Lowest level of a quantum-well structure with 450 meV barriers

In this cross-section the outer rectangles reach to infinity. The inner columns are 5, 4 and 5 nm wide, and the inner rows, from the top, 6, 6 and 8 nm high.

  1    2    3    4    5
  6   [7]  [8]  [9]  10
 11  [12]  13  [14]  15
 16  [17] [18] [19] [20]
 21   22   23  [24]  25

Brackets mark the well material, with V = 0 and effective mass m = 0.025. Elsewhere V = 450 meV and m = 0.067. Bound the lowest level E of −∇·c∇ + V in the plane, where c = (38.1/m) meV·nm², and its binding energy below the continuum of the quantum wells. Where is the coarse lower bound's slack?

Bounds, including those on the binding energy, are rounded outwards (lower ones down, upper ones up). Gaps and binding energies come from the printed bounds.

In meV and nm, c = 1524 in the well and 568.7 outside. Motion along any one column or row costs at least that line's one-dimensional lowest level ε.

line | well widths | ε ≥
column 1, 6, 11, 16, 21 | no well | 450
column 2, 7, 12, 17, 22 | 20 nm | 22.3
column 3, 8, 13, 18, 23 | 6 nm and 8 nm | 80.3
column 4, 9, 14, 19, 24 | unbounded | 0
column 5, 10, 15, 20, 25 | 8 nm | 80.3
row 1, 2, 3, 4, 5 | no well | 450
row 6, 7, 8, 9, 10 | 14 nm | 38.2
row 11, 12, 13, 14, 15 | 5 nm and 5 nm | 131.6
row 16, 17, 18, 19, 20 | unbounded | 0
row 21, 22, 23, 24, 25 | 5 nm | 136.2

The outermost lines put the continuum's edge between 80.393 and 80.394. With ε as the potential along the other axis, and the smaller c throughout, the adiabatic bound is E ≥ 44.2 by columns and 36.7 by rows. Hard walls around an 8 nm strip give E ≤ 1524×π²/64 ≤ 235.1, too high to show binding.

Hersch's method gives each shared border its own number p, and adds p∫ψ² over that border to the energy on one side and −p∫ψ² on the other, which changes nothing in total. Each rectangle then separates into intervals with these Robin coefficients at their ends (c∂ψ/∂n + pψ = 0), and E is at least the lowest rectangle's level. The table gives each interval's two coefficients and its ground state, with rounded constants and coordinates measured within the rectangle, and adds up the exact levels, each rounded down.

rectangle | x ends: ground state | y ends: ground state | level ≥
1 | (open, −330): exp(0.580x) | (−320, open): exp(−0.563y) | 450 − 191.6 − 180.1 = 78.3
2 | (330, −80): sin(0.0602x + 0.10) | (−460, open): exp(−0.809y) | 450 + 2.0 − 372.2 = 79.8
3 | (80, 40): cos(0.220x − 0.57) | (−480, open): exp(−0.844y) | 450 + 27.4 − 405.2 = 72.2
4 | (−40, 230): sin(0.156(5−x) + 0.37) | (−470, open): exp(−0.827y) | 450 + 13.8 − 388.5 = 75.3
5 | (−230, open): exp(−0.404x) | (−400, open): exp(−0.703y) | 450 − 93.1 − 281.4 = 75.5
6 | (open, −460): exp(0.809x) | (−70, 320): sin(0.0461(6−y) + 0.082) | 450 − 372.2 + 1.2 = 79.0
7 | (460, −50): sin(0.173x + 0.52) | (−80, 460): sin(0.130(6−y) + 0.41) | 45.4 + 25.7 = 71.1
8 | (50, −120): cosh(0.122x + 0.27) | (240, 480): cos(0.246y − 0.57) | −22.9 + 92.3 = 69.4
9 | (120, 500): cos(0.247x − 0.31) | (−220, 470): sinh(0.114(6−y) + 0.39) | 92.8 − 19.9 = 72.9
10 | (−500, open): exp(−0.879x) | (220, 400): sin(0.332(6−y) + 0.44) | 450 − 439.7 + 62.6 = 72.9
11 | (open, −460): exp(0.809x) | (−40, 70): sin(0.0110(6−y) + 0.089) | 450 − 372.2 + 0.06 = 77.86
12 | (460, 260): cos(0.276x − 0.83) | (−230, 80): cosh(0.173(6−y) + 0.31) | 116.4 − 45.5 = 70.9
13 | (−260, −320): cosh(0.619x − 0.95) | (−290, −240): cosh(0.527(6−y) − 1.1) | 450 − 217.6 − 157.9 = 74.5
14 | (320, 190): cos(0.240x − 0.72) | (−170, 220): sinh(0.100(6−y) + 0.85) | 87.6 − 15.3 = 72.3
15 | (−190, open): exp(−0.334x) | (−420, −220): cosh(0.739(6−y) − 0.58) | 450 − 63.5 − 310.8 = 75.7
16 | (open, −470): exp(0.827x) | (280, 40): sin(0.193y + 0.37) | 450 − 388.5 + 21.2 = 82.7
17 | (470, −170): sin(0.0611x + 0.20) | (490, 230): sin(0.205y + 0.57) | 5.6 + 63.9 = 69.5
18 | (170, −80): cos(0.0908x − 0.89) | (300, 290): cos(0.195y − 0.79) | 12.5 + 58.0 = 70.5
19 | (80, 80): cos(0.142x − 0.35) | (190, 170): cos(0.159y − 0.66) | 30.6 + 38.6 = 69.2
20 | (−80, open): exp(−0.0525x) | (410, 420): cos(0.222y − 0.88) | −4.2 + 74.9 = 70.7
21 | (open, −370): exp(0.651x) | (open, −280): exp(0.492y) | 450 − 240.8 − 137.9 = 71.3
22 | (370, 50): sin(0.289x + 0.42) | (open, −490): exp(0.862y) | 450 + 47.6 − 422.3 = 75.3
23 | (−50, −340): cosh(0.610x − 0.15) | (open, −300): exp(0.528y) | 450 − 211.8 − 158.3 = 79.9
24 | (340, 210): cos(0.248x − 0.73) | (open, −190): exp(0.125y) | 93.7 − 23.7 = 70.0
25 | (−210, open): exp(−0.369x) | (open, −410): exp(0.721y) | 450 − 77.6 − 295.7 = 76.7

Hence E ≥ 69.2, set by rectangle 19. Subdividing tightens this. Each row below uses the optimal p on its grid for the lower bound, and Rayleigh–Ritz with piecewise biquadratic functions for the upper one. Those end in exponential tails.

parts per inner side | per open side | numbers p | lower | upper | gap/binding | time
1 | 1 | 40 | 70.82 | 89.50 | 406% | 10 ms
2 | 2 | 180 | 74.73 | 76.65 | 42% | 30 ms
4 | 4 | 760 | 75.46 | 75.85 | 8.5% | 0.1 s
8 | 8 | 3120 | 75.698 | 75.795 | 2.1% | 0.6 s
16 | 17 | 13284 | 75.764 | 75.790 | 0.56% | 4.0 s

It binds by 4.603 to 4.630 meV (the table divides by the first), where the adiabatic bound allows 36.2 and the certificate 11.2.

With undivided rectangles, the best p makes all 25 levels equal, and their Lagrange multipliers act as probabilities. On the best trial state the 25 inequalities have a total slack of 75.790 − 70.82 ≈ 5.0. The shares, uncertified, are:

rectangle | multiplier | trial probability | slack
20 | 37.4% | 39.7% | 2.6%
19 | 21.4% | 22.5% | 3.2%
18 | 12.0% | 12.0% | 2.1%
17 | 5.5% | 5.9% | 1.5%
14 | 6.3% | 5.1% | 6.6%
24 | 7.5% | 4.6% | 9.6%
15 | 1.6% | 1.9% | 24.8%
25 | 1.7% | 1.9% | 27.9%
12 | 1.7% | 1.7% | 1.8%
13 | 1.1% | 1.2% | 6.9%
9 | 1.1% | 0.9% | 0.8%
23 | 0.8% | 0.8% | 9.9%
8 | 0.8% | 0.6% | 0.8%
7 | 0.5% | 0.5% | 0.3%
10 | <0.1% | 0.1% | 0.6%
the other ten together | 0.6% | 0.6% | 0.6%